A spin glass with unequal bonds on the square-octagon lattice, repeating every 24 sites

The infinite square-octagon lattice consists of the integer points (x, y) with exactly one coordinate divisible by 3, with metric R² = x² + y². Spins σ = ±1 have H = −Σ J σσ′, with bonds on the pairs at R² = 1 and those at 2. The couplings have periods (9,0) and (0,6). A cell's sites are a (1,0), b (2,0), c (4,0), d (5,0), e (7,0), f (8,0), g (0,1), h (3,1), i (6,1), j (0,2), k (3,2), l (6,2), m (1,3), n (2,3), o (4,3), p (5,3), q (7,3), r (8,3), s (0,4), t (3,4), u (6,4), v (0,5), w (3,5), x (6,5). Two letters name a bond, which may cross into the next cell. Unless listed, J = 1.

Sample 1: J = −1 on bw, gj, lp; J = −2 on ch, di; J = 2 on ef, ex, fg, mn, rs, sv; J = −3 on op, ot; J = 3 on ab, av, il, jm, nt, pu.
Sample 2: J = −1 on di, hk, kn, ot, pu, rs, tw; J = −2 on bw; J = 2 on ab, av, ch, dx, ef, fv, jm, qr; J = −3 on lq; J = 3 on fg, il, mn, nt.
Sample 3: J = −1 on av, di, dx, fg, mn, ot, qr; J = −2 on hk, jr, lp, sv; J = 2 on ab, ag, bw, ch, cw, ef, fv, gj, il, kn, op, ux; J = 3 on bh, ex, ms, nt.
Sample 4: J = −1 on di, fg, gj, il, ko, op, qu, rs, sv, ux; J = −2 on ef; J = 2 on ei, kn, mn; J = −3 on ch; J = 3 on ab, fv, hk, ms, nt.

Bound each sample's ground-state energy per cell, E₀, over all configurations of the infinite lattice.

Per cell, E = −S + 2W, where S is the sum of the strengths |J|, and W is that sum over the broken (positive) terms. A loop with a negative product of J is frustrated: it must break a bond. If such loops are weighted so that those through each term add to at most its strength, their total weight is at most W. Those tried here repeat no letter, and loops must close in the infinite lattice.

Sample 1 has S = 60. Its shortest candidates have 4 terms (diex, knto, lpuq), and the best weights give W ≥ 3. Breaking dx, kn, lp in every cell would pay for these, but gives abwtnmsv no break. Allowing up to 8 terms (6 candidates) gives 4.
The certificate puts weight 1 on diex, knto, lpuq, abwtnmsv. So E₀ ≥ −60 + 2·4 = −52.
Setting σ = −1 only on a, b, e, f, g, h, i, k, l, o, w, and reversing all spins with each step of (0,6), breaks dx, kn, lq, tw, so W = 4 and E₀ = −52. The shortest loops proved 75% of W.

Sample 2 has S = 55. Its shortest candidates have 4 terms (bhcw, diex, jmsr), and the best weights give W ≥ 3.
The certificate puts weight 1 on bhcw, diex, jmsr. So E₀ ≥ −55 + 2·3 = −49.
Setting σ = +1 only on i, k, l, o, p, w breaks cw, ei, rs, so W = 3 and E₀ = −49.

Sample 3 has S = 60. Its shortest candidates have 4 terms (jmsr, knto, lpuq), and the best weights give W ≥ 3. Breaking jm, ko, lq in every cell would pay for these, but gives abwtnmsv no break. Allowing up to 8 terms (6 candidates) gives 4.
The certificate puts weight 1 on jmsr, knto, lpuq, abwtnmsv. So E₀ ≥ −60 + 2·4 = −52.
Setting σ = −1 only on e, f, i, k, l, m, n, r, s, t, w, and reversing all spins with each step of (0,6), breaks jm, ko, lq, mn, so W = 4 and E₀ = −52. The shortest loops proved 75% of W.

Sample 4 has S = 52. Its shortest candidates have 4 terms (agfv, bhcw, diex, jmsr, knto, lpuq), and the best weights give W ≥ 6.
The certificate puts weight 1 on agfv, bhcw, diex, jmsr, knto, lpuq. So E₀ ≥ −52 + 2·6 = −40.
Setting σ = −1 only on c, d, f, j, l, p, q, r, u, v breaks av, cw, dx, jm, ko, qu, so W = 6 and E₀ = −40. A ground state can break terms with spare strength only at zero density, and here these are ab, cd, ch, ef, ei, fv, gj, hk, il, kn, mn, ms, nt, op, qr, sv, tw, ux.

All this took 0.2 s.